Relaxation rate of a birth–death process with stimulated and spontaneous emission

A count n = 0, 1, 2, … rises by one at rate b(n) = 3(n + 1) (stimulated and spontaneous emission) and falls by one at rate d(n) = min(n, 6) + 6 max(n − 6, 0) (service + impatience). Bound the generator's gap Δ, with no cut-off on n.

Bounds are rounded outwards (lower ones down, upper ones up), and the constant B in Hardy's inequality is rounded up. Percentages come from the printed bounds.

For any observable f, the differences f(n+1) − f(n) decay under a tridiagonal matrix whose row n is −d(n), a(n) = b(n) + d(n+1), −b(n+1). Constants drop out, so its lowest level is Δ. A positive trial vector with successive ratios v(n) gives Chen's Barta-type bound Δ ≥ inf κ(n), κ = a(n) − d(n)/v(n−1) − b(n+1)v(n).
With v = 1, κ = 3 for n ≥ 6, and runs −2, −2, −2, −2, −2, −2, …. Its least value is at n = 0, and gives no bound.

From π(n+1)/π(n) = b(n)/d(n+1), the equilibrium π runs 0.000064, 0.00019, 0.00057, 0.0017, 0.0052, 0.016, 0.047, 0.081, 0.109, 0.122, 0.122, 0.112, 0.096, 0.078, 0.061, 0.045, 0.033, 0.023, 0.016, 0.011, 0.0073, 0.0048, …, with median 10. Hardy's inequality gives Δ ≥ 1/(4B), where B is the largest product of a tail's probability and the resistance Σ1/(πb) between it and the median. From the unrounded π, the largest on each side are 0.0000638 × 6356 for n ≤ 0 and 0.210 × 1.07 for n ≥ 14. So Δ ≥ 1/(4 × 0.406) ≥ 0.615.

To force κ ≥ x, take p(n) = b(n+1)v(n) from the pivots p(n) = a(n) − x − b(n)d(n)/p(n−1):
n | b | d | a | p at x = 1.99, rounded down | at 2, up
0 | 3 | 0 | 4 | 2.01 | 2
1 | 6 | 1 | 8 | 3.024 | 3
2 | 9 | 2 | 12 | 4.057 | 4
3 | 12 | 3 | 16 | 5.136 | 5
4 | 15 | 4 | 20 | 6.327 | 6
5 | 18 | 5 | 24 | 7.785 | 7
6 | 21 | 6 | 33 | 14.82 | 13
7 | 24 | 12 | 42 | 20.57 | 17.85
8 | 27 | 18 | 51 | 25.38 | 21.78
9 | 30 | 24 | 60 | 29.64 | 24.95
10 | 33 | 30 | 69 | 33.6 | 27.33
11 | 36 | 36 | 78 | 37.43 | 28.58
12 | 39 | 42 | 87 | 41.24 | 27.69
13 | 42 | 48 | 96 | 45.12 | 21.2
14 | 45 | 54 | 105 | – | −11.62
As p(13) ≥ b(14), continue with v = 1. Then κ(14 + j) − 1.99 ≥ 1.01 ≥ 0, so Δ ≥ 1.99. The pivot −11.62 shows that a finite block has a level at or below 2, so Δ ≤ 2.

The same two tests, with x optimized:
pivots kept | tail v | Δ ≥ | Δ ≤ | width over the best upper bound | seconds
5 | 1 | none | 2.090 | – | 0.01
9 | 1 | 1.913 | 2.011 | 4.9% | 0.02
14 | 1 | 1.9908 | 2.0009 | 0.51% | 0.01
18 | 1 | 1.99397 | 1.9973 | 0.17% | 0.02
23 | 1 | 1.99448 | 1.99512 | 0.032% | 0.02
27 | 1 | 1.99453 | 1.99467 | 0.0070% | 0.02
32 | 1 | 1.99454 | 1.99456 | 0.0010% | 0.02

So 1.99454 ≤ Δ ≤ 1.99456, a width of 0.0010% of the upper bound. Hardy reaches 31% of that bound. The test function n has ⟨b⟩/Var n ≈ 35.8/12.3, about 1.46 times that bound (uncertified).